Size consistency of a 2-RDM bound: 3 electrons in 3 orbitals of SeO⁻ at 1.70 Å, far from the π electrons of thionitrous acid with its N–S–H angle at 180°

A. SeO⁻, with its nuclei 1.70 Å apart along z. We keep 3 electrons in 3 localized ROHF/def2-TZVP orbitals of the doublet, and freeze the other 40. Filled in the mean field: 1 = σ(Se–O). Half filled: 2 = π*(Se–O). Empty: 3 = σ*(Se–O).

B. Thionitrous acid (HNOS, SMILES SN=O), with its N–S–H angle set to 180°. Bond lengths in Å: S–N 1.68; N–O 1.20. We keep 4 electrons in 3 atom-centred combinations of RHF/cc-pVDZ orbitals, and freeze the other 28. They are 4 = p(S), 5 = p(N), 6 = p(O).

H = Σ h_pq E_pq + ½ Σ (pq|rs)(E_pq E_rs − δ_qr E_ps), where E_pq = a_p†a_q + b_p†b_q, and a and b annihilate up and down electrons. Our bounds are for this finite model, defined by these rounded integrals, with h_pq = h_qp, (pq|rs) = (qp|rs) = (rs|pq) and all others zero. All energies are in millihartree.
h11 = −2002, h22 = −1307, h33 = −852, h44 = −1272, h55 = −1600, h66 = −1629, h13 = 270, h45 = −82, h46 = 3, h56 = −160
(11|11) = 784, (11|22) = 557, (11|33) = 539, (22|22) = 572, (22|33) = 428, (33|33) = 455, (44|44) = 471, (44|55) = 283, (44|66) = 201, (55|55) = 757, (55|66) = 392, (66|66) = 814
(12|12) = 39, (13|13) = 134, (23|23) = 19, (45|45) = 4, (56|56) = 6
(11|13) = −151, (22|13) = −131, (33|13) = −54, (44|45) = 1, (44|46) = 2, (44|56) = −2, (55|45) = −12, (55|46) = 1, (55|56) = −9, (66|45) = −5, (66|46) = 3, (66|56) = −7
(12|23) = −22

A and B are so far apart that they don't interact, but we treat them as one system, with one electron added, so N = 8. Does the error of a lower bound add over the two, and how cheaply can we bound the energy E of the lowest singlet to within 0.07, using no density matrix that covers a whole molecule? The variational 2-RDM (two-electron reduced density matrix) lower bound, or bootstrap, is a semidefinite program. Its unknowns are the one- and two-body moments (expectation values), and it minimizes ⟨H⟩ under conditions that the true state meets. The moments that it finds, the minimizer, need not be those of any state. They can be taken real, and averaged over spin rotations, the changes of orbitals' signs that leave H unchanged and a common phase of A's orbitals. We start with the sum rules ⟨N⟩ = 8, ⟨E_pq N⟩ = 8⟨E_pq⟩ and ⟨S²⟩ = 0, and with ⟨O†O⟩ ≥ 0 for every O that removes two electrons (the P condition), adds two (Q) or moves one (G). At each step we try further conditions, going on to larger ones, up to a limit, if none gains much. We shortlist them by their results, and from that list keep the cheapest that meets the target, or else the cheapest that gains at least nine tenths as much as the best.

For orbital 1, say, α1 = a1†a1, β1 = b1†b1, α1′ = 1 − α1, n1 = E11, m1 = 2 − n1, q1 = n1 − 1, S1 is its spin, and z1, s1 and d1 project on zero, single and double occupation. A configuration lists the number of electrons in each orbital. The upper bound comes from a trial state, here the lowest singlet eigenvector, at −7579.629. Its main configurations, with their weights rounded down, are 210212 66.4%, 210221 29.2%, 210122 3.5%, 012212 0.40%, 012221 0.18%, 111212 0.12%. Numbers are computed in floating point unless they are called proved. Proved bounds are rounded outwards. Unproved energies and gains can be off by 1 in their last digit, as we round them so that they add up. Working uses the printed numbers, an expectation value given without working uses the unrounded moments, and a 0 may be a small number rounded.

The best way to share the electrons is A with 3 electrons and spin ½, at −3463.632, and B with 5 electrons and spin ½, at −4115.997. On each alone, P, Q and G leave gaps of 0.382 and 0.000, which add up to 0.382. H has no terms that link A and B, so equally good minimizers can differ in the moments that do, and a difference or violation there may cost no energy.

Step 1. P, Q and G give −7580.628, which leaves a gap of 0.999. We show a few of the moments, rounded, in units of 10⁻⁴. We mostly pick ones that differ a lot from the trial state's, or that a test below depends on.
moment | meaning | trial state | minimizer
q2 | excess electrons in π*(Se–O) of A | 0 | 102
q5 | excess electrons in p(N) of B | 3299 | 3262
s2 | π*(Se–O) of A singly occupied | 10000 | 9898
m1n3 | holes in σ(Se–O) of A times electrons in σ*(Se–O) of A | 263 | 312
m1q2 | holes in σ(Se–O) of A times excess electrons in π*(Se–O) of A | 0 | 65
q5m6 | excess electrons in p(N) of B times holes in p(O) of B | 2945 | 2970
E31² | a pair from σ(Se–O) of A to σ*(Se–O) of A | −1558 | −1661
Against the trial state, the minimizer changes the terms of H that move no electrons by +2.04. Among the others, it saves most on moving a pair from σ(Se–O) of A to σ*(Se–O) of A (−1.39), then an electron from σ(Se–O) of A to σ*(Se–O) of A (−0.76), then an electron from p(S) of B to p(N) of B (−0.49).

From the trial state to the minimizer, A's mean number of electrons goes 3.0000 → 3.0132, its variance 0.0000 → 0.0023 and its squared spin 0.7500 → 0.7481. A's energy changes by +1.2487, and B's by −2.2474.

At each step we separately build a bound on each molecule's own energy, and may reserve a numbered test for one of them, even if other kinds of test promise more. To find the other numbered tests, we scan thousands of simple inequalities at the minimizer, and pick a few that it breaks, favouring short ones with a large estimated gain.

Erdahl's T1 condition is ⟨O†O + OO†⟩ ≥ 0 for any sum O of products of three annihilators. The three-body terms cancel.
(1) This tests the amplitude for moving an electron from σ(Se–O) of A to σ*(Se–O) of A with the T1 operators u = a1b2a3, v = a1b1a2 and w = a2a3b3, writing (u,v) for ⟨u†v + vu†⟩.
(u,u) = ⟨α1β2α3 + α1′β2′α3′⟩ = ⟨α1′ − α1′β2 − α1′α3 + β2α3⟩ = 79 − 58 − 79 + 41 = −17, which is already impossible
(v,v) = ⟨α1β1α2 + α1′β1′α2′⟩ = ⟨α2 + α1′β1′ − α1′α2 − β1′α2⟩ = 5051 + 74 − 53 − 58 = 5014
(w,w) = ⟨α2α3β3 + α2′α3′β3′⟩ = ⟨1 − α2 − α3 − β3 + α2α3 + α2β3 + α3β3⟩ = 10000 − 5051 − 94 − 94 + 53 + 41 + 93 = 4948
(u,v) = ⟨a3†b2†b1a2⟩ = 213
(u,w) = ⟨−a2†b3†b2a1⟩ = −213
(v,w) = ⟨a3†b3†b1a1⟩ = −831
For O = 20u − v + w, (O,O) = 400(−17) + 5014 + 4948 − 40(213) + 40(−213) − 2(−831) = −12216, which is impossible. The trial state gives 1713.

(2) X = m4 + m6 − q5, or 5 less the electrons in molecule B, takes integer values, so X² ≥ X.
⟨X⟩ = ⟨m4 + m6 − q5⟩ = 368 + 3026 − 3262 = 132
⟨X²⟩ = ⟨1 + m4 + m6 + 2 z4 − s5 + 2 z6 − 2 m4q5 + 2 m4m6 − 2 q5m6⟩ = 10000 + 368 + 3026 + 2(0) − 6712 + 2(1) − 2(366) + 2(6) − 2(2970) = 24
⟨½X(X − 1)⟩ = ½(24) − ½(132) = −54, which is impossible. The trial state gives 0.

(3) Let F be the part of H on molecule A.
Diagonalizing it for each number of electrons and spin that can occur there, and rounding down to eighths, shows that F is at least: (0, 0) 0, (1, ½) −2062.25, (2, 0) −3251.875, (2, 1) −2815.375, (3, ½) −3463.75, (3, 3/2) −2829, (4, 0) −3158, (4, 1) −2957.25, (5, ½) −2231.5, (6, 0) −799.
With X = n1 + n2 + n3 − 3, it follows that F ≥ L = −3464 + 306 X. This is a subsystem constraint.
As plain numbers, the minimizer has ⟨F⟩ = −3462.38 and ⟨X⟩ = 0.0132, so ⟨F − L⟩ = −3462.38 + 3464 − 306(0.0132) ≈ −2.42, which is impossible. The trial state gives 0.37.

T2 is like T1, but for products of a creator followed by two annihilators. T2′ extends T2 by letting each of its two squares add its own single annihilators, on any of the same orbitals, to O. Braces limit O to some orbitals. Three sets in braces give the orbitals for each of O's three factors. Doublet or quartet limits O to that spin. We can ask that a few orbitals have a positive reduced density matrix, with only the electron numbers and spins that the other orbitals can complete. Its higher moments are new unknowns, shared with any other condition on those orbitals.
A condition's cost is its number of Lagrange multipliers: one for an equation or inequality, and r(r + 1)/2 for each spin block with r rows, which makes 2034 for P, Q and G. Its least eigenvalue is that of its matrix at the current minimizer, in the moments' units, with a row for each distinct product of operators. Its gain is the rise in the bound when we add it and solve again. A density matrix has a row for each allowed state. Higher moments are chosen to make the least eigenvalue as large as possible, even where kept conditions share them.
We usually include T1 or T2 on one whole molecule, drawn at random. To search for good orbitals for another condition, we estimate the gains of many choices, solve with up to three of the most promising, and list the best. Other candidates may just take the orbitals of a numbered test. In all we solve with 14 conditions, and list 10.
condition | cost | least eigenvalue | gain
(1) alone | 1 | – | 0.333
(3) alone | 1 | – | 0.631
(2) alone | 1 | – | 0.180
(2) for every choice of orbitals | 20 | – | 0.180
T1 on {1,2,3} | 37 | −54 | 0.673
quartet T2 on {1,2,3} | 45 | −9.3 | 0.145
T2 on {1,3}†{2}{1,3} | 46 | −61 | 0.576
(1) for every choice of orbitals | 60 | – | 0.380
T2′ on {1,3}†{2}{1,3} | 115 | −62 | 0.578
density matrices of {1,3,5}, {2,3,4} and {2,3,6} | 273 | −2.7 | 0.302
We keep (3) alone, and the gap falls to 0.368.

Step 2.
moment | meaning | trial state | minimizer
d3 | σ*(Se–O) of A doubly occupied | 61 | 71
S1·S2 | spin correlation of σ(Se–O) of A and π*(Se–O) of A | −3 | 20
S3·S5 | spin correlation of σ*(Se–O) of A and p(N) of B | −2 | 13
E31 | an electron from σ(Se–O) of A to σ*(Se–O) of A | 177 | 182
E31² | a pair from σ(Se–O) of A to σ*(Se–O) of A | −1558 | −1586

A's mean number of electrons goes 3.0000 → 3.0000, its variance 0.0000 → 0.0000 and its squared spin 0.7500 → 0.7500. A's energy changes by −0.368, and B's by 0.000.

(4) The spin of p(N) of B can couple to σ*(Se–O) of A only while that holds one electron, and S3·S5 is −¾ in a singlet and ¼ in a triplet. So S3·S5 ≤ ¼ s3.
⟨¼ s3 − S3·S5⟩ = ¼(2) − 13 = −12.5, which is impossible. The trial state gives 6.8.

A triangle inequality says that the probabilities of an occupation pattern on three spin orbitals and of its opposite have a nonnegative sum. The Brillouin conditions are ⟨[H, E_pq]⟩ = 0, which holds in any eigenstate.
We solve with 13 conditions, and list 9.
condition | cost | least eigenvalue | gain
density matrix of {3,5} | 15 | −6.3 | 0.003
Brillouin conditions | 15 | – | 0.000
(4) for every choice of orbitals | 30 | – | 0.003
T1 on {1,2,3} | 37 | −32 | 0.229
T2 on {1,3}†{2}{1,3} | 46 | −46 | 0.088
T2′ on {1,3}†{2}{1,3} | 115 | −47 | 0.089
quartet T1 | 210 | 0 | 0.000
T2 on {4,5,6} | 423 | 0 | 0.000
all triangle inequalities | 440 | −12 | 0.008
We keep T1 on {1,2,3}, and the gap falls to 0.139.

Step 3. The unit is now 10⁻⁵.
moment | meaning | trial state | minimizer
q2 | excess electrons in π*(Se–O) of A | 0 | 88
m4q5 | holes in p(S) of B times excess electrons in p(N) of B | 3540 | 3554
n3m6 | electrons in σ*(Se–O) of A times holes in p(O) of B | 414 | 791
q5m6 | excess electrons in p(N) of B times holes in p(O) of B | 29448 | 29491
E54 | an electron from p(S) of B to p(N) of B | 15401 | 15433

A's mean number of electrons goes 3.0000 → 3.0018, its variance 0.0000 → 0.0001 and its squared spin 0.7500 → 0.7499. A's energy changes by +0.170, and B's by −0.309.

(5) X = 2 m4 + m6 − q5 takes integer values, so X² ≥ X.
⟨X⟩ = ⟨2 m4 + m6 − q5⟩ = 2(3556) + 29559 − 32939 = 3732
⟨X²⟩ = ⟨1 + 4 m4 + m6 + 8 z4 − s5 + 2 z6 − 4 m4q5 + 4 m4m6 − 2 q5m6⟩ = 100000 + 4(3556) + 29559 + 8(0) − 67026 + 2(2) − 4(3554) + 4(6) − 2(29491) = 3587
⟨½X(X − 1)⟩ = ½(3587) − ½(3732) = −72.5, which is impossible. The trial state gives 0.

We solve with 14 conditions, and list 10.
condition | cost | least eigenvalue | gain
(5) alone | 1 | – | 0.039
T2 on {5,6}†{1,3}{1,3} | 39 | −36 | 0.000
quartet T2 on {1,2,3} | 45 | −2.3 | 0.003
(5) for every choice of orbitals | 60 | – | 0.039
T2′ on {1,3}†{2}{1,3} | 115 | −2.5 | 0.003
quartet T1 | 210 | 0 | 0.000
T1 on {1,4,5,6} | 220 | −46 | 0.109
T2′ on {4,5,6}†{3}{2,6} | 274 | −5.6 | 0.000
T2 on {4,5,6} | 423 | 0.24 | 0.000
all triangle inequalities | 440 | 0 | 0.000
The last addition has cut the gain of T2′ on {1,3}†{2}{1,3} from 0.089 to 0.003. We keep T1 on {1,4,5,6}, and the gap falls to 0.030.

In place of our additions, the density matrices of {1,2,3} and {4,5,6} would treat each molecule exactly, cost 182 and leave 0.000. Since H conserves A's number of electrons, we could also fix it with further sum rules, and take the least of the bounds for all possible numbers. For those nearest the trial state's, P, Q and G alone then give −6727.813 for 2, −7580.011 for 3 and −7369.800 for 4.

Our three additions cost 258, and meet the target. Leaving out each addition in turn would lose 0.009, 0.338 and 0.109. So (3), the costliest that the target can spare, could now be dropped, which would save 1 and leave a gap of 0.039. For comparison, P, Q and G would leave 0.039 with all of T1 at a cost of 2695, or 0.000 with all of T2′ at a cost of 30201.

For the conditions that we kept, the Lagrange multipliers write H as a constant plus terms with nonnegative expectation values (a sum-of-squares certificate, too long to print). Rounding them and the trial state, checking in exact arithmetic and rounding the result outwards proves −7579.660 ≤ E ≤ −7579.629.
Evaluating the certificate in the trial state shows where the remaining gap is, rounded so as to add up: 0.011 in G and 0.019 in (3). The other conditions have under 0.001 each.